A Peierls distortion of the t–J model on a branched chain with six sites per cell at n = 2/3

Spin-½ electrons move on an infinite one-dimensional lattice with sites A, B, C, D, E and F in each cell, and the operators c are projected so that no site is doubly occupied. Each cell's bonds, with the far end's cell offset in brackets, are of three types:
  α: A–B, D–E
  β: A–C, D–F
  γ: B–E, E–B(1)
Coordination numbers are 2 for A and D, 3 for B and E, and 1 for C and F.

  H = Σ_bonds [−t T_ij + J(S_i·S_j − (1/4) n_i n_j)],

with T_ij = Σ_σ (c†_iσ c_jσ + h.c.), n_i = n_i↑ + n_i↓ and S_i the spin at i. Here t = 1 and J = 0.4. There are n = 2/3 electrons per site, or 4 per cell, and e is the ground-state energy per site. A static distortion multiplies t by 1 + u on B–E, and by 1 − u on E–B(1), at an elastic cost Ku² per site, with |u| ≤ 1. For which K does the minimum of Φ = e(u) + Ku² provably lie at u ≠ 0, and where?

Bounds on e, Φ and |u| are rounded outwards (lower ones down, upper ones up), and the limits on K down. Gaps come from the printed numbers.

Lower bounds come from Anderson's argument. In a symmetry-averaged state equivalent terms have equal means, so one cell of H − μ Σ n_i has the same mean as any cluster operator h with the same total coefficient for each type of term. That mean is at least the lowest level of h over all particle numbers. The equivalent sites are A ~ D, B ~ E and C ~ F. At u ≠ 0 only the symmetries that keep the distortion count, so some types split. The coefficients are optimized on the sites B0 D0 E0 F0 B1, and then on A0 B0 D0 E0 F0 A1 B1 C1 E1, there with T_ij and S_i·S_j allowed on further pairs, in 5 s a point. Sites are named by position, so B1 is site B of cell 1. Upper bounds are from matrix-product states of bond dimension up to 56. The gap between the two is given relative to the energy 0.5961 that the undistorted trial state gains over uncorrelated sites, filled at random. At u = 0 these have energy −0.0444.

At u = 0, with sites numbered from 1 as listed, the coefficients on five sites, at μ = 0.58, round to
  h = −2 T_23 − 2 T_24 − 2(T_13 + T_35)/2 + 0.8 S_2·S_3 + 0.8 S_2·S_4 + 0.8(S_1·S_3 + S_3·S_5)/2 − 0.2 n_2 n_3 − 0.2 n_2 n_4 − 0.2(n_1 n_3 + n_3 n_5)/2 − 1.16 n_2 − 0.46(n_1 + n_5)/2 − 0.7 n_3 − 1.16 n_4.
With 0, 1, 2, … electrons the lowest levels are about 0.00, −4.01, −5.95, −6.366, −6.363, −5.20. The proved minimum gives e ≥ [−6.3657 + 0.58 × 4]/6 ≥ −0.6743.

At u = 0.5, the coefficients on five sites, at μ = 0.55, round to
  h = −2 T_23 − 2 T_24 − 1.5 T_13 − 0.5 T_35 + 0.8 S_2·S_3 + 0.8 S_2·S_4 + 0.4 S_1·S_3 + 0.4 S_3·S_5 − 0.2 n_2 n_3 − 0.2 n_2 n_4 − 0.1 n_1 n_3 − 0.1 n_3 n_5 − 1.1 n_2 − 0.39 n_1 − 0.65 n_3 − 0.06 n_5 − 1.1 n_4.
The levels are about 0.00, −3.99, −6.02, −6.297, −6.303, −5.02. The proved minimum gives e ≥ [−6.3031 + 0.55 × 4]/6 ≥ −0.6839. A separate certificate, not shown, has less rounded coefficients, and its own minimum over all particle numbers gives −0.6830.

The table's other lower bounds, including all those on 9 sites, come from separate certificates that are not shown. Unless stated otherwise, what follows uses the better lower bound in each row.
u | lower bound, 5 sites | lower bound, 9 sites | upper bound | gap
0 | −0.6743 | −0.6479 | −0.6405 | 1.2%
0.1 | −0.6746 | −0.6493 | – | –
0.2 | −0.6756 | −0.6509 | −0.6431 | 1.3%
0.3 | −0.6774 | −0.6535 | −0.6464 | 1.2%
0.4 | −0.6798 | −0.6573 | −0.6510 | 1.1%
0.5 | −0.6830 | −0.6622 | −0.6570 | 0.87%
0.6 | −0.6871 | −0.6685 | −0.6643 | 0.70%
0.8 | −0.6982 | −0.6849 | −0.6827 | 0.37%
1 | −0.7160 | −0.7068 | – | –

The lattice distorts if some trial state has Φ below the lower bound at u = 0:
  u = 0.2: −0.6431 is too high
  u = 0.3: −0.6464 is too high
  u = 0.4: (−0.6479 + 0.6510)/0.4² proves it for K < 0.019
  u = 0.5: (−0.6479 + 0.6570)/0.5² proves it for K < 0.036
  u = 0.6: (−0.6479 + 0.6643)/0.6² proves it for K < 0.045
  u = 0.8: (−0.6479 + 0.6827)/0.8² proves it for K < 0.054
So u ≠ 0 for every K < 0.054. The bound from five sites would reach K < 0.013. If the trial energy at u = 0 were exact, the limit would be 0.066.

A symmetry reverses u, and e is concave in u since H is linear in it. So between grid points e lies above the chords of the lower bounds. At K = 0.044 the best trial state has Φ ≤ −0.6827 + 0.044 × 0.8² ≤ −0.6545.
range of u | slope of the chord | Φ is at least | verdict
0 to 0.1 | −0.014 | −0.6489 | excluded
0.1 to 0.2 | −0.016 | −0.6492 | excluded
0.2 to 0.3 | −0.026 | −0.6496 | excluded
0.3 to 0.4 | −0.038 | −0.6503 | excluded
0.4 to 0.5 | −0.049 | −0.6512 | excluded
0.5 to 0.6 | −0.063 | −0.6527 | excluded
0.6 to 0.8 | −0.082 | −0.6568 | possible
0.8 to 1 | −0.1095 | −0.6628 | possible
Solving for the crossings, and rounding outwards, leaves 0.67 ≤ |u| ≤ 1.

At K = 0.03, u = 0.8 gives Φ ≤ −0.6635, which leaves 0.73 ≤ |u| ≤ 1. At K = 0.09, u = 0 gives Φ ≤ −0.6405, which leaves |u| ≤ 0.48. At K = 0.3, u = 0 gives Φ ≤ −0.6405, which leaves |u| ≤ 0.19.